Density-matrix bounds for the methaniminium ion (H₂CNH₂⁺) as the C–N bond stretches, (8e, 8o)

The model geometry is planar C2v, with these bond lengths in Å: C–N 1.28; C–H1, C–H2 1.09; N–H3, N–H4 1.02. Angles: H1–C–N 120°, H3–N–C 122°. From there C–N is set to r = 1.1, 1.28, 1.5, 1.9, 2.2, 2.6 and 3.2 Å, the pieces moving rigidly. At each point H is the Coulomb Hamiltonian of 8 electrons in the 8 natural orbitals of a ¹A₁ CASSCF/cc-pVDZ solution, with 4 inner orbitals (3 a₁, 1 b₂) kept full. This finite model is defined by its integrals in double precision, and its lower bounds say nothing about the continuum.

Orbitals at 1.28 Å (C2v labels; main atomic weights):
1 (a₁): σ(C–N, N–H); N 2s 58%, C 2p 20%
2 (b₂): σ(N–H); N 2p 64%, H3/H4 1s 34%
3 (a₁): σ(C–N); N 2p 59%, H3/H4 1s 18%
4 (b₁): π(C–N); N 2p 68%, C 2p 32%
5 (b₁): π*(C–N); C 2p 60%, N 2p 29%, non-valence 11%
6 (a₁): σ*(C–N, N–H); H3/H4 1s 54%, N 2p 23%
7 (b₂): σ*(N–H); H3/H4 1s 58%, N 2p 30%, non-valence 10%
8 (a₁): σ*(C–N); C 2p 31%, N 2s 28%, C 2s 19%

E(r) is H's lowest singlet eigenvalue, in millihartree (mEh) from −94.392 hartree. The correlation energy will mean its depth below the restricted Hartree–Fock solution of H that is reached from Φ, the closed-shell determinant of these orbitals with most weight in that state. How do the lower bounds hold up along this path, and do MP2 or coupled cluster fall below them?

Energy bounds are rounded outwards (lower ones down, upper ones up), and MP2, CCSD and CCSD(T) energies towards E. The bounds' gaps, and the percentages that follow, come from the printed numbers.

⟨H⟩ is linear in the one- and two-electron density matrices (the moments), so its minimum under conditions that every state obeys is a lower bound, here certified in interval arithmetic. The minimizing moments are called the optimum. With annihilators a, occupations n = a†a and their total N, ⟨B†B⟩ ≥ 0 for any linear combination B of monomials aa (D), a†a† (Q) or a†a (G). For aaa (T1) or a†aa (T2), the three-electron terms cancel in ⟨B†B + BB†⟩ ≥ 0. The moments are spin-invariant, and obey the sum rules ⟨X(N − 8)⟩ = ⟨XS_z⟩ = 0 for X = 1 or a†a.

Full CI gives the trial state Ψ (¹A₁), which is numerically exact, so the gaps below are the lower bounds' own slack.
r | natural occupations | weight of Φ | correlation energy | E ≤
1.1 Å | 1.99 1.98 1.98 1.97 0.03 0.02 0.02 0.01 | 0.96 | 105 | −50.703
1.28 Å | 1.98 1.98 1.98 1.95 0.05 0.02 0.02 0.02 | 0.95 | 120 | −120.934
1.5 Å | 1.98 1.98 1.96 1.92 0.08 0.04 0.02 0.02 | 0.92 | 140 | −83.121
1.9 Å | 1.98 1.98 1.91 1.76 0.24 0.09 0.02 0.02 | 0.83 | 182 | 44.05
2.2 Å | 1.98 1.97 1.88 1.49 0.51 0.13 0.02 0.02 | 0.68 | 212 | 113.42
2.6 Å | 1.98 1.97 1.81 1.22 0.78 0.19 0.02 0.02 | 0.53 | 239 | 168.46
3.2 Å | 1.98 1.97 1.47 1.07 0.93 0.53 0.02 0.02 | 0.35 | 301 | 210.46

Lower bounds, with each gap as a share of the correlation energy:
r | DQ | DQG | DQG+T1 | DQG+T1+T2
1.1 Å | −614 (536%) | −62.33 (11%) | −53.82 (3.0%) | −50.983 (0.27%)
1.28 Å | −775 (545%) | −135.28 (12%) | −125.03 (3.4%) | −121.356 (0.35%)
1.5 Å | −834 (536%) | −100.70 (13%) | −88.65 (3.9%) | −83.839 (0.51%)
1.9 Å | −866 (500%) | 19.3 (14%) | 34.75 (5.1%) | 42.02 (1.1%)
2.2 Å | −926 (490%) | 85.3 (13%) | 101.89 (5.4%) | 110.87 (1.2%)
2.6 Å | −986 (483%) | 137.3 (13%) | 154.98 (5.6%) | 165.63 (1.2%)
3.2 Å | −1100 (435%) | 168.1 (14%) | 186.0 (8.1%) | 195.93 (4.8%)
mean seconds | 0.1 | 0.2 | 0.4 | 2.5

Next is the DQG optimum, uncertified. An eigenvalue is the least value of a condition's mean square over B with coefficients of norm 1 (– if above −10⁻⁵).
r | DQG gap | largest difference from Ψ's occupations | T1 eigenvalue | T2 eigenvalue | gap closed by T1
1.1 Å | 11.627 | 0.0045 | −0.0050 | −0.0078 | 73%
1.28 Å | 14.346 | 0.0066 | −0.0074 | −0.011 | 71%
1.5 Å | 17.579 | 0.010 | −0.0099 | −0.013 | 69%
1.9 Å | 24.75 | 0.018 | −0.015 | −0.022 | 62%
2.2 Å | 28.12 | 0.038 | −0.024 | −0.035 | 59%
2.6 Å | 31.16 | 0.057 | −0.029 | −0.049 | 57%
3.2 Å | 42.36 | 0.12 | −0.049 | −0.079 | 42%

At 1.28 Å, Ψ has the leading weights |22220000⟩ 0.946, |22202000⟩ 0.017, |12211001⟩ 0.0046 (digits are occupations of that point's natural orbitals, in order). The DQG optimum violates T2, for example on orbitals 1 [σ(C–N, N–H)], 3 [σ(C–N)], 6 [σ*(C–N, N–H)] and 8 [σ*(C–N)]. Take B₁ = a†₆↓a₃↑a₁↑, B₂ = a†₁↓a₈↑a₃↑ and B₃ = a†₁↓a₆↑a₁↑ (braces are anticommutators).
rounded mean of | Ψ | DQG
{B₁†, B₁} = n₁↑n₃↑(1−n₆↓) + (1−n₁↑)(1−n₃↑)n₆↓ = n₆↓ + n₁↑n₃↑ − n₁↑n₆↓ − n₃↑n₆↓ | 0.9767 | 0.9824
{B₂†, B₂} = (1−n₁↓)n₃↑n₈↑ + n₁↓(1−n₃↑)(1−n₈↑) | 0.0081 | 0.0050
{B₃†, B₃} = n₁↑(1−n₁↓)n₆↑ + (1−n₁↑)n₁↓(1−n₆↑) | 0.0059 | 0.0044
{B₁†, B₂} = −[n₃↑ + (1−n₃↑)]a†₁↑a†₁↓a₈↑a₆↓ = −a†₁↑a†₁↓a₈↑a₆↓ | −0.0037 | 0.0252
{B₁†, B₃} = [n₁↑ + (1−n₁↑)]a†₁↓a†₃↑a₆↓a₆↑ = a†₁↓a†₃↑a₆↓a₆↑ | −0.0221 | −0.0400
{B₂†, B₃} = [(1−n₁↓) + n₁↓]a†₃↑a†₈↑a₆↑a₁↑ = a†₃↑a†₈↑a₆↑a₁↑ | 0.0047 | 0.0044
For B = B₁ − 9B₂ + 10B₃, the last column gives ⟨B†B + BB†⟩ = 0.9824 + 81×0.0050 + 100×0.0044 − 18×0.0252 − 20×0.0400 − 180×0.0044 = −0.2182, against 1.0014 in Ψ. Alone, this 3×3 block gives E ≥ −135.16, closing 0.8% of the gap.

That optimum also violates T1, for example on orbitals 1 [σ(C–N, N–H)], 2 [σ(N–H)] and 7 [σ*(N–H)]. Take B₁ = a₂↑a₁↓a₁↑ and B₂ = a₇↓a₇↑a₂↑.
rounded mean of | Ψ | DQG
{B₁†, B₁} = n₁↑n₁↓n₂↑ + (1−n₁↑)(1−n₁↓)(1−n₂↑) = 1 − n₁↑ − n₁↓ − n₂↑ + n₁↑n₁↓ + n₁↑n₂↑ + n₁↓n₂↑ | 0.9774 | 0.9826
{B₂†, B₂} = n₂↑n₇↑n₇↓ + (1−n₂↑)(1−n₇↑)(1−n₇↓) | 0.0017 | 0.0011
{B₁†, B₂} = [n₂↑ + (1−n₂↑)]a†₁↑a†₁↓a₇↓a₇↑ = a†₁↑a†₁↓a₇↓a₇↑ | −0.0146 | −0.0506
In the last column the cross term's size exceeds the Cauchy–Schwarz limit √(0.9826×0.0011) = 0.0329. For B = B₁ + 14B₂, ⟨B†B + BB†⟩ = 0.9826 + 196×0.0011 − 28×0.0506 = −0.2186, against 0.9018 in Ψ. Alone, this 2×2 block gives E ≥ −135.20, closing 0.6% of the gap.

At 3.2 Å, where the DQG gap is largest in mEh, Ψ has the leading weights |22220000⟩ 0.345, |22202000⟩ 0.286, |22111100⟩ 0.175. The DQG optimum violates T1, for example on orbitals 3 [σ(C–N)], 4 [π(C–N)], 5 [π*(C–N)] and 6 [σ*(C–N)]. Take B₁ = a₅↓a₅↑a₃↑ and B₂ = a₆↓a₅↑a₄↑.
rounded mean of | Ψ | DQG
{B₁†, B₁} = n₃↑n₅↑n₅↓ + (1−n₃↑)(1−n₅↑)(1−n₅↓) = 1 − n₃↑ − n₅↑ − n₅↓ + n₃↑n₅↑ + n₃↑n₅↓ + n₅↑n₅↓ | 0.384 | 0.417
{B₂†, B₂} = n₄↑n₅↑n₆↓ + (1−n₄↑)(1−n₅↑)(1−n₆↓) | 0.121 | 0.040
{B₁†, B₂} = [n₅↑ + (1−n₅↑)]a†₃↑a†₅↓a₆↓a₄↑ = a†₃↑a†₅↓a₆↓a₄↑ | 0.206 | 0.154
In the last column the cross term's size exceeds the Cauchy–Schwarz limit √(0.417×0.040) = 0.129. For B = B₁ − 3B₂, ⟨B†B + BB†⟩ = 0.417 + 9×0.040 − 6×0.154 = −0.147, against 0.237 in Ψ. Alone, this 2×2 block gains next to nothing.

That optimum also violates T2, for example on orbitals 3 [σ(C–N)], 4 [π(C–N)], 5 [π*(C–N)] and 6 [σ*(C–N)]. Take B₁ = a†₆↑a₅↑a₄↑ and B₂ = a†₃↓a₅↓a₄↑.
rounded mean of | Ψ | DQG
{B₁†, B₁} = n₄↑n₅↑(1−n₆↑) + (1−n₄↑)(1−n₅↑)n₆↑ = n₆↑ + n₄↑n₅↑ − n₄↑n₆↑ − n₅↑n₆↑ | 0.121 | 0.061
{B₂†, B₂} = (1−n₃↓)n₄↑n₅↓ + n₃↓(1−n₄↑)(1−n₅↓) | 0.027 | 0.005
{B₁†, B₂} = [n₄↑ + (1−n₄↑)]a†₃↓a†₅↑a₆↑a₅↓ = a†₃↓a†₅↑a₆↑a₅↓ | −0.001 | 0.038
In the last column the cross term's size exceeds the Cauchy–Schwarz limit √(0.061×0.005) = 0.017. For B = B₁ − 2B₂, ⟨B†B + BB†⟩ = 0.061 + 4×0.005 − 4×0.038 = −0.071, against 0.233 in Ψ. Alone, this 2×2 block gains next to nothing.

MP2, CCSD (iterated from the CISD amplitudes) and CCSD(T) are floating-point values for the same H, on the restricted Hartree–Fock solution that Φ relaxes to. A value below a lower bound is marked with the first rung that shows it. A – means that the method was not run, the reference being too poor, or did not converge. Unmarked values lie above E.
r | HOMO–LUMO gap (hartree) | MP2 | CCSD | CCSD(T)
1.1 Å | 1.05 | −38.0 | −50.24 | −50.37
1.28 Å | 0.85 | −107.3 | −120.16 | −120.37
1.5 Å | 0.67 | −67.9 | −81.34 | −82.06
1.9 Å | 0.44 | 90.8 | 53.8 | 40.9 < DQG+T1+T2
2.2 Å | 0.38 | 241.1 | 134.8 | −18.9 < DQG
2.6 Å | 0.40 | 344.4 | – | –
3.2 Å | 0.18 | 429.4 | – | –
CCSD(T) is below this H's exact energy at 1.9 Å and 2.2 Å, at 2.2 Å by at least 110.87 − (−18.9) = 129.77 mEh (61% of the correlation energy).

One point's lower bound and another's upper bound enclose E(3.2 Å) − E(1.28 Å), which the trial energies put at 331.394.
conditions | at least | at most | width over that
DQG | 168.1 − (−120.934) = 289.034 | 210.46 − (−135.28) = 345.74 | 17%
DQG+T1 | 186.0 − (−120.934) = 306.934 | 210.46 − (−125.03) = 335.49 | 8.6%
DQG+T1+T2 | 195.93 − (−120.934) = 316.864 | 210.46 − (−121.356) = 331.816 | 4.5%
DQG proves that 1.28 Å is the lowest of these points in this orbital space, whereas DQ cannot rule out 1.1 Å, 1.5 Å, 1.9 Å, 2.2 Å, 2.6 Å or 3.2 Å.